Rydberg blockade on a 22-site patch of the triangular lattice, at detuning Δ = −1

22 atoms sit on a triangular grid of spacing 1 (dots are empty):
 .   .   1   2   3   4   .   .
   .   5   6   7   8   9   .
10  11  12  13  14  15  16  17
  18   .  19  20  21   .  22
A radius of 1.3 blockades 44 pairs. No such pair may be doubly excited. In units of half the Rabi frequency, H = −Σ σˣᵢ − Δk on the allowed configurations, where k counts excited atoms and Δ = −1. Bound the lowest energy E₀.

Bounds, including those on Hψ/ψ, ⟨k⟩ and the cliques' levels, are rounded outwards (lower ones down, upper ones up). Widths come from the printed bounds.

Keeping the blockade only inside the cliques {1,5,6}, {2,3,7}, {4,8,9}, {10,11,18}, {12}, {13,19,20}, {14,15,21}, {16,17,22} enlarges the space, which can only lower the energy. Each clique is then a superatom whose drive grows as √size, with lowest level −(−1 + √(1 + 4×3))/2 > −1.303 and −(−1 + √(1 + 4×1))/2 > −0.619, so E₀ ≥ −7×1.303 − 0.619 = −9.74.

Off-diagonal elements are ≤ 0, so E₀ ≥ min Hψ/ψ for any ψ > 0 (Barta). The N(k) configurations with k excitations leave at most F(k) atoms free to be excited. Take ψ = 0.45ᵏ. Then Hψ/ψ (last column) is lowest for an excited set that leaves the most free:
k | N | such a set | its free atoms | F | −k/0.45 + k − 0.45F ≥
0 | 1 | {} | {1…22} | 22 | −9.9
1 | 22 | {10} | {1…9,12…17,19,20,21,22} | 19 | −9.78
2 | 187 | {10,17} | {1…9,12,13,14,15,19,20,21} | 16 | −9.65
3 | 790 | {1,10,12} | {3,4,7,8,9,14,15,16,17,20,21,22} | 12 | −9.07
4 | 1769 | {1,3,9,17} | {10…14,18,19,20,21} | 9 | −8.94
5 | 2052 | {1,3,9,10,17} | {12,13,14,19,20,21} | 6 | −8.82
6 | 1098 | {1,4,7,10,12,20} | {15,16,17,22} | 4 | −9.14
7 | 201 | {1,4,7,10,12,15,20} | {17,22} | 2 | −9.46
8 | 4 | {1,4,7,10,12,15,17,20} | {} | 0 | −9.78
So this ψ gives E₀ ≥ −9.90. From above, ψ = 0.4ᵏ weights the rows by N×0.16ᵏ, mostly k = 0 (7.2%), k = 1 (25.3%), k = 2 (34.4%), k = 3 (23.2%), k = 4 (8.3%) and k = 5 (1.5%). The unrounded weights give ⟨k⟩ ≥ 2.054, so E₀ ≤ −(−1 + 2/0.4)⟨k⟩ ≤ −8.21.

Now let ψ be any function of k. Barta gives E₀ ≥ −9.35 if every ratio r(k) = ψ(k+1)/ψ(k) has F(k)r(k) ≤ 9.35 + k − k/r(k−1). Rounding each down:
  r(0) = 9.35/22 → 0.425
  r(1) = (9.35 + 1 − 1/0.425)/19 → 0.4208
  r(2) = (9.35 + 2 − 2/0.4208)/16 → 0.4123
  r(3) = (9.35 + 3 − 3/0.4123)/12 → 0.4228
  r(4) = (9.35 + 4 − 4/0.4228)/9 → 0.4321
  r(5) = (9.35 + 5 − 5/0.4321)/6 → 0.4631
  r(6) = (9.35 + 6 − 6/0.4631)/4 → 0.5984
  r(7) = (9.35 + 7 − 7/0.5984)/2 → 2.326
and finally 9.35 + 8 − 8/2.326 ≈ 14 ≥ 0. This is a tridiagonal eigenproblem with squared off-diagonals (k+1)F(k) = 22, 38, 48, 48, 45, 36, 28, 16. Rayleigh's upper bound replaces F(k) by its mean (k+1)N(k+1)/N(k), giving 22, 2²×187/22 ≈ 34.0, 3²×790/187 ≈ 38.0, 4²×1769/790 ≈ 35.8, 5²×2052/1769 ≈ 29.0, 6²×1098/2052 ≈ 19.3, 7²×201/1098 ≈ 8.97, 8²×4/201 ≈ 1.27.

Or each excited atom brings its own factor:
atoms | neighbours | factor | true occupation ≈
10, 17, 18, 22 | 10: {11,18} | 0.44 | 0.14
1, 4 | 1: {2,5,6} | 0.46 | 0.12
19, 21 | 19: {12,13,20} | 0.42 | 0.13
2, 3 | 2: {1,3,6,7} | 0.42 | 0.09
5, 9 | 5: {1,6,11,12} | 0.42 | 0.10
11, 16 | 11: {5,10,12,18} | 0.42 | 0.07
20 | 20: {13,14,19,21} | 0.46 | 0.08
12, 15 | 12: {5,6,11,13,19} | 0.46 | 0.07
6, 8 | 6: {1,2,5,7,12,13} | 0.42 | 0.05
7 | 7: {2,3,6,8,13,14} | 0.46 | 0.07
13, 14 | 13: {6,7,12,14,19,20} | 0.42 | 0.06
Of the 6124 configurations, none is worse than the first of these three:
  {1,4,7,10,12,15,17,20} excited, none free: 8 − 6/0.46 − 2/0.44 ≥ −9.589
  none excited, all free: −6×0.46 − 12×0.42 − 4×0.44 ≥ −9.560
  {2,5,8,10,16,19,21} excited, none free: 7 − 6/0.42 − 1/0.44 ≥ −9.559
So E₀ ≥ −9.589, against −9.90 with one factor.

Barta's and Rayleigh's bounds, each optimized separately, with parameters counted after symmetry and widths relative to the 8.311 that driving provably gains:
  ψ(k), from the two tridiagonal eigenvalues (8 parameters): [−9.3438, −8.2238], 13%
  a factor per excited atom (11 parameters): [−9.5636, −8.2985], 15%
  × a function of k (18 parameters, 0.3 s): [−8.9519, −8.3006], 7.8%
  × a factor per free atom (28 parameters, 0.5 s): [−8.3816, −8.3107], 0.85%
  × pair factors at distance 2 in the blockade graph (51 parameters, 2 s): [−8.3498, −8.3108], 0.47%
  eigenvector (all 6124 configurations): [−8.3111, −8.3110]

Elsewhere ψ(k) gives [−4.73, −4.42] at Δ = −4, [−12.31, −10.63] at Δ = 0, [−21.99, −18.59] at Δ = 2 and [−160.80, −160.06] at Δ = 20. For large Δ the ends approach −8Δ − 16/Δ and −8Δ − 1.27/Δ.